14 spin-polarized fermions on Haldane's sphere at 2l = 30 with Gaussian repulsion in graphene's n = 1 level

N = 14 spin-polarized fermions share the 31 orbitals of one Landau level on a sphere, a finite shell with l = 15. That is one flux quantum below the value 2l = (5/2) N − 4 of Jain's ν = 2/5 state. With n_m the number of pairs of angular momentum 2l − m (m odd), and Haldane's pseudopotentials V_m as coefficients,
H = 0.146 n₁ + 0.041 n₃ + 0.009 n₅ + 0.002 n₇.
These are the rounded values for exp(−r²/2) in graphene's n = 1 level (equal parts of n = 0 and n = 1), with r the chord in magnetic lengths ℓ and radius √(29/2). There is no neutralizing background. Bound the ground-state energy E.

Bounds are rounded outwards (lower ones down, upper ones up), and the certificate's constant down. Gaps come from the printed numbers.

The 15 numbers n_m ≥ 0 sum to 91. Spread evenly over the pair states they give 2.235, the mean energy of all 2.6×10⁸ states. The occupations 1000011111100000000111111000001 of the L_z orbitals give E ≤ 1.628. An unrestricted determinant (0.4 s) gives E ≤ 1.552. Gaps to the best upper bound are given as shares of the 0.683 gained below that mean.

Minimizing ⟨H⟩ over mean n_m, under conditions that every state obeys, bounds E from below. The rank-k density multipole has the square G_k = 14 + 2 Σ R_k(m) n_m ≥ 0, where the 6j symbol in R_k(m) = 31(−1)^m{15 15 30−m; 15 15 k} makes it a polynomial in x = (30 − m)(31 − m)/480 − 1: R₁ = x, R₂ = (480 x² + x − 160)/319.
The G_k with k ≤ 1 leave the bound at the trivial 0.
With G₁ and G₂ alone, the minimum 0.294 has n₅ = 157/7, n₇ ≈ 46.55 and n₂₉ ≈ 22.02, where R₂ ≈ −0.312, −0.467, 0.988 and G₁ = G₂ = 0. Dually, with rounded multipliers, every V_m ≥ 0.0061 + 0.0221 R₁ + 0.0160 R₂, and Σ R_k n_m ≥ −7, so E ≥ 91·0.0061 − 7·0.0381 ≥ 0.288.
With G₁, …, G₃ alone, the minimum 0.826 has n₃ ≈ 12.18, n₅ ≈ 36.41, n₁₇ ≈ 37.04 and n₁₉ ≈ 5.38, where R₃ ≈ −0.388, −0.426, 0.337, 0.139 and G₁ = G₂ = G₃ = 0. Dually, again with rounded multipliers, every V_m ≥ 0.0204 + 0.0575 R₁ + 0.0584 R₂ + 0.0319 R₃, so E ≥ 91·0.0204 − 7·0.1478 ≥ 0.821.
With G₁, …, G₄ alone, the minimum 1.055 has n₃ ≈ 21.55, n₅ ≈ 19.12, n₁₃ ≈ 24.10, n₁₅ ≈ 17.54 and n₂₉ ≈ 8.69, where R₄ ≈ −0.403, −0.042, −0.034, −0.286, 0.958 and G₁ = G₂ = G₃ = G₄ = 0.
With G₁, …, G₅ alone, the minimum 1.097 has n₃ ≈ 23.71, n₅ ≈ 13.89, n₁₁ ≈ 14.36, n₁₃ ≈ 22.37, n₂₁ ≈ 3.75 and n₂₃ ≈ 12.91, where R₅ ≈ −0.130, 0.315, −0.312, −0.322, 0.390, 0.151 and G₁ = G₂ = G₃ = G₄ = G₅ = 0.
Each row gives the bound, and the multipole that its minimum violates most, both from unrounded n_m.
conditions | E ≥ | gap | worst multipole | time
G_k, k ≤ 1 | 0.000 | 227% | G₂ = −74 | <1 ms
G_k, k ≤ 2 | 0.294 | 184% | G₃ = −69 | <1 ms
G_k, k ≤ 3 | 0.826 | 106% | G₄ = −34 | 1 ms
G_k, k ≤ 4 | 1.055 | 73% | G₁₁ = −15 | 2 ms
G_k, k ≤ 5 | 1.097 | 67% | G₂₃ = −7.7 | 2 ms
G_k, k ≤ 6 | 1.097 | 67% | G₂₃ = −7.7 | 3 ms
G_k, k ≤ 8 | 1.097 | 67% | G₁₅ = −3.3 | 4 ms
G_k, k ≤ 10 | 1.097 | 67% | G₁₅ = −3.3 | 7 ms
G_k, k ≤ 12 | 1.097 | 67% | G₂₃ = −3.0 | 10 ms
G_k, k ≤ 16 | 1.097 | 67% | G₂₄ = −1.9 | 20 ms
G_k, k ≤ 20 | 1.097 | 67% | G₂₄ = −1.9 | 30 ms
G_k, k ≤ 28 | 1.098 | 66% | all ≥ 0 | 40 ms
Onsager's choice, subtracting the potential's own multipole expansion, gives 1.027 (gap 77%).

A rounded certificate for the full linear program subtracts
0.0381 G₁ + 0.04108 G₂ + 0.02884 G₃ + 0.01328 G₄ + 0.00322 G₅ + 0.00012 G₁₃ + 0.00008 G₁₆ + 0.00024 G₂₃ + 0.00031 G₂₄
from H, leaving the constant −1.75378 and pair energies ≥ 0.03133. So E ≥ 91·0.03133 − 1.75378 ≥ 1.097. The best trial state's excess of 0.455 over that sits, by unrounded values, in G₃ (27%), G₂ (22%), G₄ (19%), n₁ (15%), G₁ (7%) and G₅ (6%), with the other 4% in smaller terms. The unrounded certificate, which isn't printed, proves the stronger 1.098.

For cubic O, O†O + OO† has no three-body part, so it constrains the n_m too. Its positivity for O = a†a†a† (T1: 41 blocks up to 5×5, 90 ms) gives 1.193 (gap 53%). Adding O = a†a†a (T2: 45 blocks up to 15×15, 0.4 s) gives 1.287 (gap 39%). In all, 1.287 ≤ E ≤ 1.552, with the lower bound from the run with T2, whose own certificate isn't printed.

The mean n_m for m ≤ 19 at each optimum, and the structure factor from all the unrounded n_m (uncertified):
m | x | spread evenly | linear program | + T1, T2 | best trial
1 | 0.81 | 11.55 | 0 | 2.91 | 5.91
3 | 0.58 | 10.76 | 23.80 | 18.16 | 13.71
5 | 0.35 | 9.98 | 13.62 | 11.69 | 12.17
7 | 0.15 | 9.20 | 0 | 6.56 | 8.30
9 | −0.04 | 8.42 | 0.40 | 6.65 | 6.92
11 | −0.21 | 7.63 | 15.69 | 8.31 | 7.30
13 | −0.36 | 6.85 | 18.79 | 8.95 | 8.13
15 | −0.50 | 6.07 | 1.97 | 7.73 | 8.05
17 | −0.62 | 5.28 | 0 | 5.65 | 6.48
19 | −0.73 | 4.50 | 0 | 3.80 | 4.18
G_k/14 for k = 1, …, 12, linear program: 0, 0, 0, 0, 0, 1.97, 3.71, 0.03, 0.56, 1.42, 0.18, 0.09.
+ T1, T2: 0.00, 0.04, 0.12, 0.25, 0.53, 1.87, 1.43, 1.11, 0.84, 0.63, 0.47, 0.36.
Best trial: 0.06, 0.17, 0.31, 0.46, 0.57, 1.64, 0.73, 0.95, 0.72, 0.68, 0.60, 0.54.

Adding ⟨H⟩ ≤ 1.552 and extremizing each quantity proves that every ground state has 2.73 ≤ ⟨n₁⟩ ≤ 8.00, 4.87 ≤ ⟨n₃⟩ ≤ 20.37, 3.39 ≤ ⟨G₆⟩ ≤ 35.70 and G₁ ≤ 6.83. As L(L + 1) = 240 G₁, its angular momentum is L ≤ 39, out of a possible 119.